Closing an energy window from both sides: 6 electrons in 5 orbitals of the molecule N=C1NC1N

The molecule C₂H₅N₃ (SMILES N=C1NC1N, with its heavy atoms numbered from the left). Bond lengths in Å: N1–C2 1.24; N1–H6 1.02. We keep 6 electrons in 5 atom-centred combinations of RHF/6-31G orbitals, and freeze the other 32. They are 1 = sp(N1→H6), 2 = s(H6), 3 = sp(N1), 4 = p(N1), 5 = p(C2).

H = Σ h_pq E_pq + ½ Σ (pq|rs)(E_pq E_rs − δ_qr E_ps), where E_pq = a_p†a_q + b_p†b_q, and a and b annihilate up and down electrons. Our bounds are for this finite model, defined by these rounded integrals, with h_pq = h_qp, (pq|rs) = (qp|rs) = (rs|pq) and all others zero. All energies are in millihartree.
h11 = −3498, h22 = −2302, h33 = −3181, h44 = −3115, h55 = −1926, h12 = −411, h13 = −166, h14 = −2, h15 = −3, h23 = −108, h24 = −4, h34 = 1, h35 = 1, h45 = −165
(11|11) = 926, (11|22) = 517, (11|33) = 638, (11|44) = 698, (11|55) = 344, (22|22) = 793, (22|33) = 364, (22|44) = 397, (22|55) = 248, (33|33) = 735, (33|44) = 618, (33|55) = 320, (44|44) = 696, (44|55) = 354, (55|55) = 621
(12|12) = 16, (13|13) = 56, (14|14) = 70, (15|15) = 2, (23|23) = 9, (24|24) = 5, (34|34) = 72, (35|35) = 3, (45|45) = 6
(11|12) = −2, (11|13) = 51, (11|23) = 3, (11|45) = −13, (22|12) = 34, (22|13) = 31, (22|14) = 1, (22|23) = −38, (22|24) = 1, (22|45) = 1, (33|12) = −21, (33|13) = 25, (33|23) = 28, (33|45) = −10, (44|12) = −14, (44|13) = 25, (44|14) = 1, (44|23) = 15, (44|34) = 1, (44|45) = −8, (55|12) = −2, (55|13) = −23, (55|14) = 1, (55|23) = 4, (55|45) = −8
(12|13) = 5, (12|23) = −4, (12|45) = 2, (13|23) = −6, (13|45) = −5, (14|15) = −5, (14|24) = 4, (14|25) = 2, (14|34) = 35, (14|35) = −5, (15|34) = −5, (24|34) = 6, (25|34) = 1, (34|35) = −4

We want a narrow window on the energy E of the lowest singlet. Is the lower bound or the trial state more at fault? The variational 2-RDM (two-electron reduced density matrix) lower bound, or bootstrap, is a semidefinite program. Its unknowns are the one- and two-body moments (expectation values), and it minimizes ⟨H⟩ under conditions that the true state meets. The moments that it finds, the minimizer, need not be those of any state. They can be taken real, and averaged over spin rotations. We start with the sum rules ⟨N⟩ = 6, ⟨E_pq N⟩ = 6⟨E_pq⟩ and ⟨S²⟩ = 0, and with ⟨O†O⟩ ≥ 0 for every O that removes two electrons (the P condition), adds two (Q) or moves one (G). At each step we try further conditions, going on to larger ones, up to a limit, if none gains much. We shortlist them by their results, and from that list keep the cheapest that gains at least two thirds as much as the best. We then try some larger trial states, and take the smallest that would gain more than that condition did. As if full CI were out of reach, we allow at most 42 coefficients.

For orbital 1, say, α1 = a1†a1, β1 = b1†b1, α1′ = 1 − α1, n1 = E11, m1 = 2 − n1, q1 = n1 − 1, S1 is its spin, and s1 projects on single occupation. A configuration lists the number of electrons in each orbital. The upper bound comes from a cheap configuration-interaction (CI) trial state, here CI with a fixed number of electrons in each group of orbitals (2 in {1,2}, 2 in {3}, 2 in {4,5}), at −11253.662. Its main configurations, with their weights rounded down, are 11211 35.6%, 20211 21.8%, 11220 15.1%, 20220 7.5%, 02211 6.6%, 11202 4.9%. We pair the orbitals whose charges are most anticorrelated in the minimizer, and later add configurations in order of their gains in perturbation theory. Numbers are computed in floating point unless they are called proved. Proved bounds are rounded outwards. Unproved energies and gains can be off by 1 in their last digit, as we round them so that they add up. Working uses the printed numbers, an expectation value given without working uses the unrounded moments, and a 0 may be a small number rounded.

Step 1. P, Q and G give −11259.013, which leaves a gap of 5.351. We show a few of the moments, rounded, in units of 10⁻⁴. We mostly pick ones that differ a lot from the trial state's, or that a test below depends on.
moment | meaning | trial state | minimizer
s1 | sp(N1→H6) singly occupied | 5578 | 5620
S1·S4 | spin correlation of sp(N1→H6) and p(N1) | 143 | 213
S2·S4 | spin correlation of s(H6) and p(N1) | −151 | −220
S2·S5 | spin correlation of s(H6) and p(C2) | 143 | 213
E23 | an electron from sp(N1) to s(H6) | 0 | 419
E43² | a pair from sp(N1) to p(N1) | 0 | −187
E21m1 | an electron from sp(N1→H6) to s(H6), times holes in sp(N1→H6) | 3474 | 3424
Against the trial state, the minimizer changes the terms of H that move no electrons by −1.55. Among the others, it saves most on moving an electron from sp(N1) to s(H6) (−7.35).

Erdahl's T1 condition is ⟨O†O + OO†⟩ ≥ 0 for any sum O of products of three annihilators. The three-body terms cancel. T2 is like T1, but for products of a creator followed by two annihilators. The negative eigenvalues of the whole T1 matrix, over spin orbitals, add up to −201 in those units, with most weight on products of the orbitals 124 (11%), 125 (10%), 122 (9%) and 112 (8%). Those of T2 add up to −1353, led by 4†12 (5%), 5†12 (4%), 4†15 (4%) and 1†12 (4%).

To find the numbered tests, we scan thousands of simple inequalities at the minimizer, and pick a few that it breaks, favouring short ones with a large estimated gain.

(1) This tests the amplitude for moving two electrons from sp(N1) to sp(N1→H6) and s(H6) with the T1 operators u = a1b1a2, v = a1a2b2 and w = a2a3b3, writing (u,v) for ⟨u†v + vu†⟩.
(u,u) = ⟨α1β1α2 + α1′β1′α2′⟩ = ⟨1 − α1 − β1 − α2 + α1β1 + α1α2 + β1α2⟩ = 4
(v,v) = ⟨α1α2β2 + α1′α2′β2′⟩ = ⟨1 − α1 − α2 − β2 + α1α2 + α1β2 + α2β2⟩ = 7
(w,w) = ⟨α2α3β3 + α2′α3′β3′⟩ = ⟨α2 − α2α3′ − α2β3′ + α3′β3′⟩ = 3856
(u,v) = ⟨b2†b1 − b2†b1α1 − b2†b1α2⟩ = −3
(u,w) = ⟨a1†b1†b3a3⟩ = −81
(v,w) = ⟨−a1†b2†b3a3⟩ = −140
For O = 18u + 18v + w, (O,O) = 324(4) + 324(7) + 3856 + 648(−3) + 36(−81) + 36(−140) = −2480, which is impossible. The trial state gives 3878.

Braces limit O to some orbitals. Three sets in braces give the orbitals for each of O's three factors. Doublet or quartet limits O to that spin. We can ask that a few orbitals have a positive reduced density matrix, with only the electron numbers and spins that the other orbitals can complete. Its higher moments are new unknowns, shared with any other condition on those orbitals.
A condition's cost is its number of Lagrange multipliers: one for an equation or inequality, and r(r + 1)/2 for each spin block with r rows, which makes 1000 for P, Q and G. Its least eigenvalue is that of its matrix at the current minimizer, in the moments' units, with a row for each distinct product of operators. Its gain is the rise in the bound when we add it and solve again. A density matrix has a row for each allowed state. Higher moments are chosen to make the least eigenvalue as large as possible, even where kept conditions share them.
To search for good orbitals for a type of condition, we estimate the gains of many choices, solve with up to three of the most promising, and list the best. Other candidates may just take the orbitals of a numbered test. In all we solve with 14 conditions, and list 6.
condition | cost | least eigenvalue | gain
(1) with any coefficients | 6 | −4.1 | 0.086
quartet T1 on {1,2,3,4} | 10 | 0.98 | 0.000
T2 on {4}†{1}{2,3} | 13 | −7.2 | 0.224
density matrix of {1,3} | 15 | −1.1 | 0.029
T1 on {1,2,3} | 37 | −7.6 | 0.399
T2 on {1,3} | 39 | −1.0 | 0.003
We keep T1 on {1,2,3}, and the gap falls to 4.952.

We can also lower the upper bound. The trial state has 10 coefficients, one for each spin-adapted configuration, and we try some with more.
trial state | coefficients | fall in energy
the same CI with 12111, 12120 and 22011 added | 14 | 1.534
the same CI with 12111, 12120, 22011, 11022, 00222, 20022, 10122 and 21111 added | 20 | 2.595
CI with at most two singly occupied orbitals | 40 | −379.794
We move to the same CI with 12111, 12120 and 22011 added, at −11255.196, and the gap falls to 3.418.

Step 2.
moment | meaning | trial state | minimizer
q1q4 | excess electrons in sp(N1→H6) times excess electrons in p(N1) | 94 | 66
S1·S4 | spin correlation of sp(N1→H6) and p(N1) | 141 | 201
S2·S5 | spin correlation of s(H6) and p(C2) | 141 | 200
E23 | an electron from sp(N1) to s(H6) | 207 | 425
E43² | a pair from sp(N1) to p(N1) | 0 | −161

The negative eigenvalues of T1 add up to −193, led by 124 (15%), 125 (12%), 145 (10%) and 245 (9%). Those of T2 add up to −1233, led by 5†24 (5%), 4†15 (5%), 1†12 (4%) and 4†45 (4%).

(2) This tests the amplitude for moving an electron from sp(N1) to s(H6) with the T1 operators u = a1a2b4, v = a1a3b4 and w = b1a2a4.
(u,u) = ⟨α1α2β4 + α1′α2′β4′⟩ = ⟨1 − α1 − α2 − β4 + α1α2 + α1β4 + α2β4⟩ = 9
(v,v) = ⟨α1α3β4 + α1′α3′β4′⟩ = ⟨α3′ − α1α3′ + α1β4 − α3′β4⟩ = 3422
(w,w) = ⟨β1α2α4 + β1′α2′α4′⟩ = ⟨1 − β1 − α2 − α4 + β1α2 + β1α4 + α2α4⟩ = 2671
(u,v) = ⟨−a2†a3 + a2†a3α1 + a2†a3β4⟩ = 150
(u,w) = ⟨−a1†b4†b1a4⟩ = 134
(v,w) = 0
For O = 20u − v − w, (O,O) = 400(9) + 3422 + 2671 − 40(150) − 40(134) + 2(0) = −1667, which is impossible. The trial state gives 3261. Mixing in 1667/4928 ≈ 34% of the trial state would repair it, so alone it can close at most that much of the gap.

We solve with 8 conditions, and list 6.
condition | cost | least eigenvalue | gain
(2) alone | 1 | – | 0.081
(2) with any coefficients | 6 | −4.7 | 0.086
T2 on {4}†{1}{2,3} | 13 | −5.4 | 0.096
T1 on {1}{1,2}{4,5} | 24 | −11 | 0.093
quartet T1 | 55 | 0 | 0.000
density matrix of {1,2,4} | 91 | −1.3 | 0.496
We keep the density matrix of {1,2,4}, and the gap falls to 2.922.

trial state | coefficients | fall in energy
the same CI with 21111, 11022 and 22020 added | 18 | 0.692
the same CI with 21111, 11022, 22020, 00222, 20022, 21120, 12102 and 10122 added | 23 | 1.639
We move to the same CI with 21111, 11022 and 22020 added, at −11255.888, and the gap falls to 2.230.

Step 3.
moment | meaning | trial state | minimizer
m3 | holes in sp(N1) | 21 | 48
q5 | excess electrons in p(C2) | −1693 | −1654
S1·S4 | spin correlation of sp(N1→H6) and p(N1) | 133 | 145
E23 | an electron from sp(N1) to s(H6) | 284 | 426
E43² | a pair from sp(N1) to p(N1) | −47 | −145
Against the trial state, the minimizer changes the terms of H that move no electrons by +0.08. Among the others, it saves most on moving an electron from sp(N1) to s(H6) (−2.09), then a pair from sp(N1) to p(N1) (−0.70).

The negative eigenvalues of T1 add up to −100, led by 124 (15%), 455 (12%), 155 (8%) and 224 (6%). Those of T2 add up to −690, led by 5†24 (5%), 4†15 (5%), 5†12 (4%) and 4†45 (4%).

We solve with 17 conditions, and list 8.
condition | cost | least eigenvalue | gain
T2 on {4}†{1}{2,3} | 13 | 1.3 | 0.000
T2 on {1,2} | 39 | 5.5 | 0.000
quartet T1 | 55 | 0 | 0.000
density matrix of {1,2,3} | 91 | −0.49 | 0.201
T1 on {1,2}{1,4,5}{2,4,5} | 181 | −4.5 | 0.021
T1 on {1,2,3,4} | 220 | −4.5 | 0.077
quartet T2 on {1,2,3,4}†{1,4,5}{2,4,5} | 300 | −9.1 | 0.305
T1 on {2,5}{2,3,4}{1,3,4,5} | 480 | −7.0 | 0.275
The last addition has cut the gain of T2 on {4}†{1}{2,3} from 0.096 to 0.000. We keep quartet T2 on {1,2,3,4}†{1,4,5}{2,4,5}, and the gap falls to 1.925.

trial state | coefficients | fall in energy
the same CI with 20022, 21120 and 00222 added | 21 | 0.737
the same CI with 20022, 21120, 00222, 12102, 10122, 02022, 01122 and 22002 added | 26 | 1.175
We move to the same CI with 20022, 21120 and 00222 added, at −11256.625, and the gap falls to 1.188.

Step 4.
moment | meaning | trial state | minimizer
m3 | holes in sp(N1) | 32 | 44
S1·S4 | spin correlation of sp(N1→H6) and p(N1) | 133 | 143
S2·S4 | spin correlation of s(H6) and p(N1) | −145 | −155
E23 | an electron from sp(N1) to s(H6) | 380 | 421
E41E43 | electrons from sp(N1→H6) to p(N1) and from sp(N1) to p(N1) | 0 | −62

The negative eigenvalues of T1 add up to −50, led by 455 (11%), 123 (8%), 244 (8%) and 124 (8%). Those of T2 add up to −408, led by 5†24 (4%), 4†15 (4%), 3†12 (3%) and 4†45 (3%).

T2′ extends T2 by letting each of its two squares add its own single annihilators, on any of the same orbitals, to O.
We solve with 7 conditions, and list 5.
condition | cost | least eigenvalue | gain
T2 on {4,5}†{1,2}{4,5} | 172 | −3.3 | 0.050
density matrix of {1,2,3,4} | 475 | −0.62 | 0.493
T1 on {2,5}{2,3,4}{1,3,4,5} | 480 | −4.2 | 0.110
all of T1 | 875 | −6.3 | 0.416
T2′ on {3,4,5}†{2,4}{1,2,5} | 1066 | −4.0 | 0.071
We keep the density matrix of {1,2,3,4}, and the gap falls to 0.695.

trial state | coefficients | fall in energy
the same CI with 12102, 02022 and 22200 added | 24 | 0.319
the same CI with 12102, 02022, 22200, 22002, 10122, 01122, 21201 and 12201 added | 29 | 0.497
We move to the same CI with 12102, 02022, 22200, 22002, 10122, 01122, 21201 and 12201 added, at −11257.122, and the gap falls to 0.198.

We stop here, as the gap is under 0.3.

These four additions cost 903. Leaving out each addition in turn would lose 0.000, 0.000, 0.018 and 0.493. So the density matrix of {1,2,4}, for one, could now be dropped. For comparison, with the last trial state, P, Q and G would leave 0.397 with all of T1 at a cost of 875, or 0.023 with all of T2′ at a cost of 10455.

For the conditions that we kept, the Lagrange multipliers write H as a constant plus terms with nonnegative expectation values (a sum-of-squares certificate, too long to print). Rounding them and the trial state, checking in exact arithmetic and rounding the result outwards proves −11257.320 ≤ E ≤ −11257.122.
Evaluating the certificate in the trial state shows where the remaining gap is, rounded so as to add up: 0.003 in P, 0.008 in Q, 0.161 in G, 0.002 in the density matrix of {1,2,4}, 0.017 in quartet T2 on {1,2,3,4}†{1,4,5}{2,4,5} and 0.007 in the density matrix of {1,2,3,4}. The other condition has under 0.001. Full CI, which is affordable here, gives −11257.129, so 0.007 of the gap is the trial state's own error.